The fourth gap of the optical superlattice 6 cos 2x + 6 cos 6x + 6 cos 8x

An atom on the infinite line has H = −d²/dx² + V with V = 6 cos 2x + 6 cos 6x + 6 cos 8x, of period π, in recoil units. Bound the gap between bands 4 and 5.

Bounds are rounded outwards (lower ones down, upper ones up). Percentages, and bounds on the gap for this V, come from the printed numbers.

V is even, so by Floquet theory gap n lies between the levels aₙ and bₙ that grow out of cos nx and sin nx. Here they are a₄ and b₄, of period π. Subdividing the period proves V ≥ v = −8.2, against −18 from the amplitudes alone.

a₄ is the third level among 1, cos 2x, cos 4x, …, where
V × 1 = 6 cos 2x + 6 cos 6x + 6 cos 8x
V cos 2x = 3 + 6 cos 4x + 3 cos 6x + 3 cos 8x + 3 cos 10x
V cos 4x = 6 cos 2x + 3 cos 4x + 3 cos 6x + 3 cos 10x + 3 cos 12x
V cos 6x = 3 + 3 cos 2x + 3 cos 4x + 3 cos 8x + 3 cos 12x + 3 cos 14x
Twice the mean of f(H − E)g, for f and g up to cos 6x, is the matrix

  [−2E, 6, 0, 6]
  [6, 4 − E, 6, 3]
  [0, 6, 19 − E, 3]
  [6, 3, 3, 36 − E]

At E = 20.2 its pivots in Gaussian elimination (exact in sign) are −40.4, −15.3, 1.15 and −0.101. As three are negative, min–max gives a₄ < 20.2. On the omitted waves H − E ≥ q² + v − E, where q ≥ 8 is the wave number. So the Schur complement is at least the matrix minus Σ uuᵀ/(q² + v − E), with u each wave's column of couplings. For the lower bound take E = 19.96:

omitted | u | denominator
cos 8x | (6, 3, 0, 3) | 64 − 8.2 − 19.96 = 35.84
cos 10x | (0, 3, 3, 0) | 100 − 8.2 − 19.96 = 71.84
cos 12x | (0, 0, 3, 3) | 144 − 8.2 − 19.96 = 115.84
cos 14x | (0, 0, 0, 3) | 196 − 8.2 − 19.96 = 167.84

The entries that change are
(1, 1): −39.92 − 36/35.84 ≈ −40.92446
(1, 2): 6 − 18/35.84 ≈ 5.49777
(1, 4): 6 − 18/35.84 ≈ 5.49777
(2, 2): −15.96 − 9/35.84 − 9/71.84 ≈ −16.33639
(2, 3): 6 − 9/71.84 ≈ 5.87472
(2, 4): 3 − 9/35.84 ≈ 2.74888
(3, 3): −0.96 − 9/71.84 − 9/115.84 ≈ −1.16297
(3, 4): 3 − 9/115.84 ≈ 2.92231
(4, 4): 16.04 − 9/35.84 − 9/115.84 − 9/167.84 ≈ 15.65757

The pivots become −40.9, −15.6, 1.05 and 0.0828. As only two are negative, a₄ ≥ 19.96.

b₄ is the second level among sin 2x, sin 4x, sin 6x, …, where
V sin 2x = −3 sin 6x + 3 sin 8x + 3 sin 10x
V sin 4x = −3 sin 4x + 3 sin 6x + 3 sin 10x + 3 sin 12x
V sin 6x = −3 sin 2x + 3 sin 4x + 3 sin 8x + 3 sin 12x + 3 sin 14x
V sin 8x = 3 sin 2x + 3 sin 6x + 3 sin 10x + 3 sin 14x + 3 sin 16x
Up to sin 8x the matrix is

  [4 − E, 0, −3, 3]
  [0, 13 − E, 3, 0]
  [−3, 3, 36 − E, 3]
  [3, 0, 3, 64 − E]

At E = 12.64 its pivots are −8.64, 0.360, −0.598 and 58.8. As two are negative, b₄ < 12.64. For the lower bound take E = 12.45:

omitted | u | denominator
sin 10x | (3, 3, 0, 3) | 100 − 8.2 − 12.45 = 79.35
sin 12x | (0, 3, 3, 0) | 144 − 8.2 − 12.45 = 123.35
sin 14x | (0, 0, 3, 3) | 196 − 8.2 − 12.45 = 175.35
sin 16x | (0, 0, 0, 3) | 256 − 8.2 − 12.45 = 235.35

The entries that change are
(1, 1): −8.45 − 9/79.35 ≈ −8.5634
(1, 2): 0 − 9/79.35 ≈ −0.1134
(1, 4): 3 − 9/79.35 ≈ 2.8866
(2, 2): 0.55 − 9/79.35 − 9/123.35 ≈ 0.3636
(2, 3): 3 − 9/123.35 ≈ 2.9270
(2, 4): 0 − 9/79.35 ≈ −0.1134
(3, 3): 23.55 − 9/123.35 − 9/175.35 ≈ 23.4257
(3, 4): 3 − 9/175.35 ≈ 2.9487
(4, 4): 51.55 − 9/79.35 − 9/175.35 − 9/235.35 ≈ 51.3470

The pivots become −8.56, 0.365, 0.370 and 25.1. As only one is negative, b₄ ≥ 12.45.

So 7.32 ≤ a₄ − b₄ ≤ 7.75. With other numbers of waves in each sector:

waves | b₄ | a₄ | uncertainty/gap | time
3 | [12.45, 12.64] | [19.1, 21.3] | 32% | 2 ms
4 | [12.45, 12.64] | [19.96, 20.20] | 5.7% | 2 ms
5 | [12.468, 12.520] | [19.96, 20.20] | 3.9% | 2 ms
6 | [12.4710, 12.4721] | [19.989, 20.026] | 0.51% | 2 ms
7 | [12.47111, 12.47124] | [19.9913, 19.9949] | 0.050% | 2 ms
8 | [12.471116, 12.471209] | [19.99152, 19.99172] | 0.0039% | 2 ms
9 | [12.4711189, 12.4711255] | [19.99152, 19.99164] | 0.0017% | 2 ms
10 | [12.47111903, 12.47111919] | [19.9915282, 19.9915317] | 4.9×10⁻⁵% | 2 ms

The gap therefore lies in [7.52040901, 7.52041267].

Perturbatively, a₄ − b₄ is about twice the amplitude for scattering from wave number −4 to 4. Keeping only forward steps:
−4 → −2 → 0 → 2 → 4: 3×3×3×3/(12×16×12) ≈ 0.0352
−4 → −2 → 4: 3×3/12 ≈ 0.750
−4 → 2 → 4: 3×3/12 ≈ 0.750
−4 → 4: 3
Twice their sum is about 9.07, which is 1.21 times the true value.

Changing one amplitude:

amplitude of cos 8x | a₄ − b₄
−6 | [−2.27, −2.26]
0 | [2.56, 2.57]
3 | [5.02, 5.03]
6 | [7.52, 7.53]
12 | [12.6, 12.7]
18 | [17.8, 17.9]

The change of sign proves that gap 4 closes for some amplitude between −6 and 0.